Free energy of the Ising antiferromagnet on the honeycomb lattice

The infinite honeycomb lattice has sites A and B in each cell (x,y). The bonds are A–B, A–B(−1,0), A–B(0,−1) and their translates, where a bare letter means cell 0. Each site has a spin + or −, and δᵢⱼ is 1 for equal spins and 0 otherwise. The Boltzmann weight has a factor (1/3)^δᵢⱼ for each bond. Up to a shift of the energy's zero, that is H = −ΣJσᵢσⱼ with βJ = −0.549. Z sums these weights on a box of N sites with free boundaries. Bound p = lim (ln Z)/N, which is −βf per site.

Bounds are rounded outwards (lower ones down, upper ones up). Gaps and percentages come from the printed numbers, unless stated otherwise.

Give the states +, − independent probabilities (18/19, 1/19) on A; (1/19, 18/19) on B. By Gibbs–Bogoliubov, p is at least any state's entropy plus its mean log weight, here 0.2062 + 0.1496 ln(1/3), so p ≥ 0.0418.

Order the sites by y, then x, then letter, and write the weight as a product of one factor W per site, which depends on that site and on a few earlier ones, its shield. Summing over the last site turns its W into a number R(shield), and so on backwards, so each site multiplies Z by between min R and max R. Moving a positive factor from some sites in one W to their translates in another leaves p unchanged, and can make R more even. Each site is numbered 0, and its shield 1, 2, … is the first k of its list, but always includes those before the semicolon, with which it interacts.
A: B(−1,0), B(0,−1); B(1,−1), B(2,−1), B(3,−1), B(−2,0), B(4,−1), B(−3,0), B(5,−1), B(−4,0), B(6,−1)
B: A; B(1,−1), B(−1,0), B(2,−1), B(3,−1), B(−2,0), B(4,−1), B(−3,0), B(5,−1), B(−4,0), B(6,−1)
Shield states are listed up to reversing all spins.

With nothing moved, only the sites that interact with site 0 matter.
A: W = (1/3)^(δ₀₁ + δ₀₂), so R(++) = 1/9 + 1 = 10/9, R(+−) = 2×1/3 = 2/3.
B: W = (1/3)^δ₀₁, and R = 1/3 + 1 = 4/3 always.
Hence 2/3 × 4/3 ≤ e^(2p) ≤ 10/9 × 4/3, and −0.059 ≤ p ≤ 0.197.

At k = 2, move factors from 1,2 of A to 0,2 of B.
A: W = (1/3)^(δ₀₁ + δ₀₂) · (3/5)^δ₁₂, and R = 1/15 + 3/5 = 2/3 always.
B: W = (1/3)^δ₀₁ · (5/3)^δ₀₂, so R(++) = 5/9 + 1 = 14/9, R(+−) = 1/3 + 5/3 = 2.
Hence 2/3 × 14/9 ≤ e^(2p) ≤ 2/3 × 2, and 0.018 ≤ p ≤ 0.144.

At k = 3, move factors from 1,2 of A to 0,2 of B; 2,3 of A to 3,0 of B; 1,2 of B to 0,3 of A and 1,3 of B to 0,1 of A.
A: W = (1/3)^(δ₀₁ + δ₀₂) · (13/22)^δ₁₂ · (19/21)^δ₂₃ · (17/22)^δ₀₃ · (20/21)^δ₀₁, so R(+++) = 0.0437 + 0.5346 = 0.5783, R(++−) = 0.0625 + 0.4566 = 0.5191, R(+−+) = 0.2453 + 0.3333 = 0.5786, R(+−−) = 0.28723 + 0.23304 ≈ 0.5203.
B: W = (1/3)^δ₀₁ · (22/13)^δ₀₂ · (21/19)^δ₀₃ · (22/17)^δ₁₂ · (21/20)^δ₁₃, so R(+++) = 0.847 + 1.359 = 2.206, R(++−) = 0.730 + 1.430 = 2.160, R(+−+) = 0.387 + 1.777 = 2.164, R(+−−) = 0.3333 + 1.8704 ≈ 2.204.
Hence, rounding outwards, 0.5191 × 2.160 ≤ e^(2p) ≤ 0.5787 × 2.207, and 0.057 ≤ p ≤ 0.123.

At k = 4, move factors from 1,2 of A to 0,2 of B; 1,3 of A to 0,4 of B; 2,3 of A to 3,0 of B; 1,2 of B to 0,3 of A; 1,3 of B to 0,1 of A and 1,4 of B to 0,4 of A.
A: W = (1/3)^(δ₀₁ + δ₀₂) · (10/17)^δ₁₂ · (19/21)^δ₁₃ · (17/19)^δ₂₃ · (10/13)^δ₀₃ · (27/29)^δ₀₁ · (38/39)^δ₀₄, so R(++++) = 0.0369 + 0.4762 = 0.5131, R(+++−) = 0.5019, R(++−+) = 0.5118, R(++−−) = 0.5017, R(+−++) = 0.5120, R(+−+−) = 0.5098, R(+−−+) = 0.2706 + 0.2294 = 0.5000, R(+−−−) = 0.5012.
B: W = (1/3)^δ₀₁ · (17/10)^δ₀₂ · (21/19)^δ₀₄ · (19/17)^δ₀₃ · (13/10)^δ₁₂ · (29/27)^δ₁₃ · (39/38)^δ₁₄, so R(++++) = 1.003 + 1.433 = 2.436, R(+++−) = 2.428, R(++−+) = 0.836 + 1.491 = 2.327, R(++−−) = 2.343, R(+−++) = 2.328, R(+−+−) = 2.418, R(+−−+) = 2.328, R(+−−−) = 2.433.
Hence, rounding outwards, 0.4999 × 2.326 ≤ e^(2p) ≤ 0.5132 × 2.437, and 0.075 ≤ p ≤ 0.112.

Next, arbitrary moved factors are optimized for each side separately, the lower one by a local search. The upper bound is then the Markov entropy decomposition, which replaces the entropy per site by that of a site given its shield. Gaps are relative to Δ = p + 0.1308, the gain over uniformly random states, which is 0.225 at the midpoint of the best bounds.
k | shield states | p ≥ | p ≤ | gap/Δ | time
1 | 3 | 0.065 | 0.197 | 59% | 0.09 s
2 | 4 | 0.072 | 0.144 | 32% | 0.1 s
3 | 8 | 0.079 | 0.122 | 19% | 0.1 s
4 | 16 | 0.085 | 0.104 | 8.4% | 0.1 s
5 | 32 | 0.087 | 0.103 | 7.1% | 0.2 s
7 | 128 | 0.0916 | 0.0971 | 2.4% | 0.3 s
9 | 512 | 0.0932 | 0.0956 | 1.1% | 2 s
11 | 2,048 | 0.0939 | 0.0950 | 0.49% | 8 s

Adding B(2,−1) for A and B(2,−1) for B at k = 4 divides the gap by 2.3, while adding B(3,−1) for A and B(3,−1) for B at k = 5 removes 16% of it. The Bethe approximation, 0.0849, lies 4.0% of Δ below the best lower bound. At k = 9, the upper bound is 0.197 with nothing moved, no better with one-site factors, 0.0964 with pairs, no better with triples and 0.0956 with four-site factors, as with all factors. Leaving one site that doesn't interact with site 0 out of a k = 9 shield raises the unrounded upper bound by these shares of Δ: for A, B(1,−1) 9.9%, B(2,−1) 2.8%, B(3,−1) 1.1%, B(−2,0) 0.94%, B(4,−1) 0.24%, B(−3,0) 0.26%, B(5,−1) 0.015%; for B, B(1,−1) 36%, B(−1,0) 4.0%, B(2,−1) 6.8%, B(3,−1) 3.0%, B(−2,0) 3.0%, B(4,−1) 1.1%, B(−3,0) 0.65%, B(5,−1) 0.21%.

The local distribution that attains the k = 11 upper bound has, uncertified, ⟨δᵢⱼ⟩ = 0.214, against 0.100 in the product state. With the weight (1/3)^(δᵢⱼ) changed to w^(δᵢⱼ), w = 10/33 gives p ≤ 0.0671 and w = 11/30 gives p ≤ 0.1279. As p is convex in ln w, with slope (3/2)⟨δᵢⱼ⟩, chords to p ≥ 0.0939 prove 0.187 ≤ ⟨δᵢⱼ⟩ ≤ 0.238, averaged over bonds. For the entropy s = p − (3/2)⟨δᵢⱼ⟩ ln(1/3) that means 0.402 ≤ s ≤ 0.488, out of ln 2 = 0.693.